A moment hierarchy for spins 1 on a triangulated polyhedron with 16 vertices

All 16 sites have spin s = 1. H = Σ J Sᵢ·Sⱼ over 42 bonds:
J = 1 on the path 1–2–…–16, 1–4, 1–6, 1–7, 2–4, 2–6, 3–5, 3–6, 4–7, 4–8, 5–8, 5–10, 5–11, 6–10, 7–9, 7–10, 8–11, 8–15, 9–12, 9–13, 9–15, 10–12, 11–15, 11–16, 12–14, 12–16, 13–15, 14–16
It has 4.3×10⁷ states and 8 site symmetries. Enclose its ground-state energy E₀.

Bounds are rounded outwards (lower ones down, upper ones up). Gaps and percentages come from the printed bounds.

Luttinger–Tisza. As a matrix, J + diag(μ) ⪰ 0 for μ = 2 on {1,2,3,13,14,16} and 3 on {4…12,15}. Then H + ½Σ μSᵢ² is a sum of squares, and E₀ ≥ −½Σ μ s(s+1) = −½(6×2×2 + 10×3×2) ≥ −42.000. With s² instead, unentangled states have ⟨H⟩ ≥ −21.000.

Or split H into solvable pieces and their symmetry images, and add up the minima. S(A) sums the spins on the sites A:
  0.25 S(1,2,4)² ≥ 0 [8 images]
  0.25 S(1,4,7)² ≥ 0 [8 images]
  0.25 S(4,5,8)² ≥ 0 [8 images]
  0.25 S(5,8,11)² ≥ 0; likewise S(5,10,11)², S(7,8,9)² and S(7,9,10)²
Pairs in several pieces get their full J: 2×0.5 = 1 on 1–2, 1–4, 1–7, 2–4, 4–5, 4–8, 5–8, 5–11 (and pairs equivalent by symmetry). Subtract the squares' s(s+1) terms, 21×2 = 42. So E₀ ≥ −42.

From above, couple spins of sizes a and b to c (a ⊗ b → c), step by step. In a coupled state Sᵢ acts as gᵢS(A) (projection theorem), with g = 1 at first. Joining A to B adds the energy K times the product S(A)·S(B), where K = Σ J gᵢgⱼ over the bonds between them:
  Align S(1,3) to 2: g = 1/2.
  Align S(4,6) to 2: g = 1/2.
  Align S(5,7) to 2: g = 1/2.
  Align S(8,10) to 2: g = 1/2.
  Align S(9,11) to 2: g = 1/2.
  Align S(12,15) to 2: g = 1/2.
  Align S(13,16) to 2: g = 1/2.
  S(12,15) with S(13,16), 2 ⊗ 2 → 2: product (6 − 6 − 6)/2 = −3, K = 4×1×(1/2)×(1/2) = 1, energy −3; g scales by 1/2 and 1/2.
  S(12,13,15,16) with S₁₄, 2 ⊗ 1 → 1: product (2 − 6 − 2)/2 = −3, K = 4×1×(1/4) = 1, energy −3; g scales by (6 − 3)/2 = 3/2 and −1/2.
  S(1,3) with S(4,6), 2 ⊗ 2 → 2: product (6 − 6 − 6)/2 = −3, K = 4×1×(1/2)×(1/2) = 1, energy −3; g scales by 1/2 and 1/2.
  S(1,3,4,6) with S₂, 2 ⊗ 1 → 1: product (2 − 6 − 2)/2 = −3, K = 4×1×(1/4) = 1, energy −3; g scales by (6 − 3)/2 = 3/2 and −1/2.
  S(1,2,3,4,6) with S(5,7), 1 ⊗ 2 → 1: product (2 − 2 − 6)/2 = −3, K = 6×1×(3/8)×(1/2) = 1.125, energy −3.375; g scales by (2 − 3)/2 = −1/2 and 3/2.
  S(1…7) with S(8,10), 1 ⊗ 2 → 1: product (2 − 2 − 6)/2 = −3, K = 2×1×(−3/16)×(1/2) + 4×1×(1/2)×(3/4) = 1.3125, energy −3.9375; g scales by (2 − 3)/2 = −1/2 and 3/2.
  S(1…8,10) with S(12…16), 1 ⊗ 1 → 2: product (6 − 2 − 2)/2 = 1, K = 2×1×(3/8)×(3/4) = 0.5625, energy 0.5625; g scales by 1/2 and 1/2.
  S(1…8,10,12…16) with S(9,11), 2 ⊗ 2 → 0: product (0 − 6 − 6)/2 = −6, K = 2×1×(−3/16)×(1/2) + 4×1×(3/8)×(1/2) + 6×1×(3/16)×(1/2) = 1.125, energy −6.75.
So E₀ ≤ −4×3 − 3.375 − 3.9375 + 0.5625 − 6.75 = −25.5, with S = 0.

Matrix-product states of spin 0 keeping 10, 30, 100 and 300 multiplets (6 s) certify E₀ ≤ −27.092, −27.359, −27.375 and −27.375. From below, minimize ⟨H⟩ over moments that obey ⟨O†O⟩ ≥ 0 for O in a growing span of operators, and two commutator conditions that any ground state meets. Quadratics are Sᵢ·Sⱼ, Sᵢ×Sⱼ and the symmetric traceless tensors SᵢᵃSⱼᵇ (also with i = j). Gaps are relative to the best trial energy, −27.375:
  the identity and the 16 spins, which is Luttinger–Tisza with the best μ (30 moments, <0.1 s): E₀ ≥ −42.000, gap 53%
  + quadratics on the 42 bonds (458 moments, 0.2 s): E₀ ≥ −29.344, gap 7.2%
  + quadratics on 89 pairs within distance 2 (1088 moments, 1 s): E₀ ≥ −28.348, gap 3.6%
  + quadratics on all 120 pairs (1218 moments, 2 s): E₀ ≥ −28.288, gap 3.3%
  + ⟨[H, Sᵢ·Sⱼ×Sₖ]⟩ = 0 (1218 moments, 2 s): E₀ ≥ −28.274, gap 3.3%
  + ⟨[O†, [H, O]]⟩ ≥ 0 (1218 moments, 9 s): E₀ ≥ −28.154, gap 2.8%
So −1.7597 ≤ E₀/16 ≤ −1.7109. Entanglement gains at least −21 + 27.375 = 6.375, and the enclosure's width, 0.779, is 12% of that.

The quadratics gain 13.712 in reaching −28.288. That bound falls to −29.679 (10% of the gain lost) without Sᵢ·Sⱼ, falls to −35.228 (51% of the gain lost) without Sᵢ×Sⱼ and falls to −28.291 (under 1% of the gain lost) without the tensors.

Uncertified mean ⟨Sᵢ·Sⱼ⟩ in the last relaxation (trial state in brackets), for 50 of the 120 pairs:
  distance 1: −0.912 (−0.990) on 4 pairs like 1–2, −0.713 (−0.764) on 8 pairs like 1–4, −0.710 (−0.706) on 4 pairs like 1–7, −0.520 (−0.345) on 4 pairs like 2–4, −0.598 (−0.516) on 8 pairs like 4–5, −0.573 (−0.532) on 4 pairs like 4–8, −0.729 (−0.786) on 8 pairs like 5–8
  distance 2: 0.930 (0.941) on 2 pairs like 1–3
  distance 3: −0.461 (−0.480) on 4 pairs like 1–11
  distance 4: −0.350 (−0.419) on 4 pairs like 1–14
The pieces' gap of 53% arises as the trial state's unrounded correlations give 0.25 S(1,2,4)² ≈ 0.45 against 0, 0.25 S(1,4,7)² ≈ 0.51 against 0, 0.25 S(4,5,8)² ≈ 0.58 against 0 and 0.25 S(5,8,11)² ≈ 0.58 against 0.

With ⟨H⟩ at most the trial energy, quadratics and commutators certify that in any ground state ⟨Sᵢ·Sⱼ⟩, averaged over the 4 pairs like 2–4, is in [−1.165, 0.251], which leaves its sign open. Likewise S(S+1) ≤ 6.8, so the total spin is at most 2.